Order of two Bloch levels at M in a tetragonal lattice with space group P4/m

A particle in the infinite continuum has H = −∇² + V, with

V = 0.1 C₁ − 0.1 C₂ + 0.1 C₃
C₁ = cos x + cos y
C₂ = cos x cos z + cos y cos z
C₃ = cos(2x − y) + cos(x + 2y)

The coordinates are the phases bᵢ·r of the cell's reciprocal basis, so ∇² = ∂x² + ∂y² + 1.5∂z², with energies in units of ħ²b₁²/2m. Reciprocal vectors G = (h, j, l) have integer entries, and |G|² = h² + j² + 1.5l².

At Bloch vector k = (1/2, 1/2, 0), sector A is even under (x, y, z) → (−x, −y, −z), and odd under (−y, x, −z). Sector B is even under (−y, x, z) and (x, y, −z). Bound their lowest levels, E_A and E_B, and Δ = E_B − E_A.

Bounds are rounded outwards (lower ones down, upper ones up). Percentages, and bounds on Δ for this V, come from the printed numbers.

Term by term, V ≥ v = −(0.1×2 + 0.1×2 + 0.1×2) = −0.6.

Sector A has symmetrized waves of kinetic energy 0.5, 2, 2.5, …, of which 14 are needed.

function | kinetic energy t | mean square
f₁ = sin(x/2) sin(y/2) | 0.5 | 1/4
f₂ = sin(x/2) sin(y/2) cos z | 2 | 1/8
f₃ = cos(3x/2 + y/2) − cos(x/2 − 3y/2) | 2.5 | 1
f₄ = cos(3x/2 − y/2) − cos(x/2 + 3y/2) | 2.5 | 1
f₅ = cos(3x/2 + y/2) cos z − cos(x/2 − 3y/2) cos z | 4 | 1/2
f₆ = cos(3x/2 − y/2) cos z − cos(x/2 + 3y/2) cos z | 4 | 1/2
f₇ = sin(3x/2) sin(3y/2) | 4.5 | 1/4
f₈ = sin(3x/2) sin(3y/2) cos z | 6 | 1/8
f₉ = cos(5x/2 + y/2) − cos(x/2 − 5y/2) | 6.5 | 1
f₁₀ = cos(5x/2 − y/2) − cos(x/2 + 5y/2) | 6.5 | 1
f₁₁ = cos(5x/2 − y/2) cos z − cos(x/2 + 5y/2) cos z | 8 | 1/2
f₁₂ = cos(5x/2 + 3y/2) − cos(3x/2 − 5y/2) | 8.5 | 1
f₁₃ = cos(5x/2 − 3y/2) − cos(3x/2 + 5y/2) | 8.5 | 1
f₁₄ = cos(7x/2 − 3y/2) − cos(3x/2 + 7y/2) | 14.5 | 1

C₁f₁ = −f₁ − (1/4) f₃ + (1/4) f₄
C₂f₁ = −f₂ − (1/4) f₅ + (1/4) f₆
C₃f₁ = (1/4) f₄ − (1/2) f₇ − (1/4) f₁₀ + (1/4) f₁₃
Vf₁ = −0.1 f₁ + 0.1 f₂ − 0.025 f₃ + 0.05 f₄ + 0.025 f₅ − 0.025 f₆ − 0.05 f₇ − 0.025 f₁₀ + 0.025 f₁₃
C₁f₄ = f₁ + (1/2) f₃ + f₇ + (1/2) f₁₀
C₂f₄ = f₂ + (1/2) f₅ + f₈ + (1/2) f₁₁
C₃f₄ = f₁ − (1/2) f₉ + (1/2) f₁₂ + (1/2) f₁₄
Vf₄ = 0.2 f₁ − 0.1 f₂ + 0.05 f₃ − 0.05 f₅ + 0.1 f₇ − 0.1 f₈ − 0.05 f₉ + 0.05 f₁₀ − 0.05 f₁₁ + 0.05 f₁₂ + 0.05 f₁₄

So f₁ has energy θ = 0.5 − 0.1 = 0.4, and squared couplings (after normalization) w₂ = 0.1²/2 = 0.005, w₃ = 0.025²×4 = 0.0025, w₄ = 0.05²×4 = 0.01, w₅ = 0.025²×2 = 0.00125, w₆ = 0.025²×2 = 0.00125, w₇ = 0.05² = 0.0025, w₁₀ = 0.025²×4 = 0.0025 and w₁₃ = 0.025²×4 = 0.0025. Orthogonal to f₁ and f₄, H ≥ t + v ≥ 2 − 0.6 = 1.4. So E = 0.3857 is a lower bound if the Schur complement of H − E on f₁ and f₄ is nonnegative. Each other function lowers that by at most the product of its couplings over t + v − E, which leaves 1/4 × [[a, b], [b, c]], with
a = 0.0143 − 0.005/1.0143 − 0.0025/1.5143 − 0.0025/3.0143 − 0.0025/3.5143 − 0.0025/5.5143 − 0.0025/7.5143 ≥ 0.00539
c = 8.4572 − 0.005/1.0143 − 0.01/1.5143 − 0.005/3.0143 − 0.01/3.5143 − 0.005/5.0143 − 0.02/5.5143 − 0.005/7.0143 − 0.01/7.5143 − 0.01/13.5143 ≥ 8.43375
|b| = |0.2 + 0.005/1.0143 + 0.005/1.5143 + 0.0025/3.0143 + 0.005/3.5143 + 0.005/5.5143| ≤ 0.2114
As a > 0 and ac ≥ b², E_A ≥ 0.3857. From above, f₁ + u f₄ has energy (0.4 + 0.4 u + 10 u²)/(1 + 4 u²), and u = −0.024 gives E_A ≤ 0.3953.

Sector B starts at t = 0.5, 2, 2.5, …, of which 14 are needed.

function | t | mean square
g₁ = cos(x/2) cos(y/2) | 0.5 | 1/4
g₂ = cos(x/2) cos(y/2) cos z | 2 | 1/8
g₃ = cos(3x/2 + y/2) + cos(x/2 − 3y/2) | 2.5 | 1
g₄ = cos(3x/2 − y/2) + cos(x/2 + 3y/2) | 2.5 | 1
g₅ = cos(3x/2 + y/2) cos z + cos(x/2 − 3y/2) cos z | 4 | 1/2
g₆ = cos(3x/2 − y/2) cos z + cos(x/2 + 3y/2) cos z | 4 | 1/2
g₇ = cos(3x/2) cos(3y/2) | 4.5 | 1/4
g₈ = cos(3x/2) cos(3y/2) cos z | 6 | 1/8
g₉ = cos(5x/2 + y/2) + cos(x/2 − 5y/2) | 6.5 | 1
g₁₀ = cos(5x/2 − y/2) + cos(x/2 + 5y/2) | 6.5 | 1
g₁₁ = cos(5x/2 − y/2) cos z + cos(x/2 + 5y/2) cos z | 8 | 1/2
g₁₂ = cos(5x/2 + 3y/2) + cos(3x/2 − 5y/2) | 8.5 | 1
g₁₃ = cos(5x/2 − 3y/2) + cos(3x/2 + 5y/2) | 8.5 | 1
g₁₄ = cos(7x/2 − 3y/2) + cos(3x/2 + 7y/2) | 14.5 | 1

C₁g₁ = g₁ + (1/4) g₃ + (1/4) g₄
C₂g₁ = g₂ + (1/4) g₅ + (1/4) g₆
C₃g₁ = (1/4) g₄ + (1/2) g₇ + (1/4) g₁₀ + (1/4) g₁₃
Vg₁ = 0.1 g₁ − 0.1 g₂ + 0.025 g₃ + 0.05 g₄ − 0.025 g₅ − 0.025 g₆ + 0.05 g₇ + 0.025 g₁₀ + 0.025 g₁₃
C₁g₄ = g₁ + (1/2) g₃ + g₇ + (1/2) g₁₀
C₂g₄ = g₂ + (1/2) g₅ + g₈ + (1/2) g₁₁
C₃g₄ = g₁ + (1/2) g₉ + (1/2) g₁₂ + (1/2) g₁₄
Vg₄ = 0.2 g₁ − 0.1 g₂ + 0.05 g₃ − 0.05 g₅ + 0.1 g₇ − 0.1 g₈ + 0.05 g₉ + 0.05 g₁₀ − 0.05 g₁₁ + 0.05 g₁₂ + 0.05 g₁₄

Here θ = 0.5 + 0.1 = 0.6, and w₂ = 0.1²/2 = 0.005, w₃ = 0.025²×4 = 0.0025, w₄ = 0.05²×4 = 0.01, w₅ = 0.025²×2 = 0.00125, w₆ = 0.025²×2 = 0.00125, w₇ = 0.05² = 0.0025, w₁₀ = 0.025²×4 = 0.0025 and w₁₃ = 0.025²×4 = 0.0025. Keeping g₁ and g₄, with E = 0.5849 below 2 − 0.6:
a = 0.0151 − 0.005/0.8151 − 0.0025/1.3151 − 0.0025/2.8151 − 0.0025/3.3151 − 0.0025/5.3151 − 0.0025/7.3151 ≥ 0.00461
c = 7.6604 − 0.005/0.8151 − 0.01/1.3151 − 0.005/2.8151 − 0.01/3.3151 − 0.005/4.8151 − 0.02/5.3151 − 0.005/6.8151 − 0.01/7.3151 − 0.01/13.3151 ≥ 7.63421
|b| = |0.2 − 0.005/0.8151 − 0.005/1.3151 − 0.0025/2.8151 − 0.005/3.3151 − 0.005/5.3151| ≤ 0.18673
As a > 0 and ac ≥ b², E_B ≥ 0.5849. From above, g₁ + u g₄ has energy (0.6 + 0.4 u + 10 u²)/(1 + 4 u²), and u = −0.026 gives E_B ≤ 0.5948.

So far 0.1896 ≤ Δ ≤ 0.2091, which already puts A lower. Now let P project on a sector's n functions of least kinetic energy, listed above or not. Ritz's upper bound ignores the rest. Schur's lower bound keeps the couplings to them, but lowers V to −0.6 among them. Aronszajn's lowers W = V + 0.6 ≥ 0 to WP(PWP)⁻¹PW, and also bounds the second level, which Temple's inequality needs.

sector | n | Ritz (upper) | Schur | Aronszajn | Temple | (upper − best lower)/splitting | time
A | 1 | 0.400 | 0.384 | 0.384 | 0.372 | 8.0% | 4 ms
A | 4 | 0.3904 | 0.3875 | 0.3876 | 0.3827 | 1.4% | 4 ms
A | 11 | 0.38822 | 0.38785 | 0.38786 | 0.38643 | 0.18% | 4 ms
A | 25 | 0.38788599 | 0.38788515 | 0.38788515 | 0.38787830 | 0.00042% | 6 ms
B | 1 | 0.600 | 0.581 | 0.582 | 0.566 | 9.0% | 4 ms
B | 4 | 0.5906 | 0.5884 | 0.5884 | 0.5846 | 1.1% | 4 ms
B | 11 | 0.58913 | 0.58878 | 0.58878 | 0.58748 | 0.17% | 5 ms
B | 25 | 0.58881357 | 0.58881281 | 0.58881281 | 0.58880678 | 0.00038% | 6 ms

Hence 0.20092682 ≤ Δ ≤ 0.20092842, and A is lower. Among all the levels at this k (uncertified), E_A is band 1 and E_B is band 4.

First-order perturbation theory gives Δ = 0.2. Second order gives 0.4 − 0.005/1.5 − 0.0125/2 − 0.0025/3.5 − 0.0025/4 − 0.0025/6 − 0.0025/8 ≈ 0.38835 for A, which is provably too high, by about 0.23% of |Δ|. For B it gives 0.6 − 0.005/1.5 − 0.0125/2 − 0.0025/3.5 − 0.0025/4 − 0.0025/6 − 0.0025/8 ≈ 0.58835, which is provably too low, by about 0.23% of |Δ|.

With λV in place of V, second order predicts Δ ≈ 0.2 λ.

λ | predicted | certified Δ
−1 | −0.200 | [−0.201, −0.200]
0.25 | 0.0500 | [0.0500, 0.0501]
0.5 | 0.100 | [0.100, 0.101]
1 | 0.200 | [0.200, 0.201]
2 | 0.400 | [0.407, 0.408]
4 | 0.800 | [0.853, 0.854]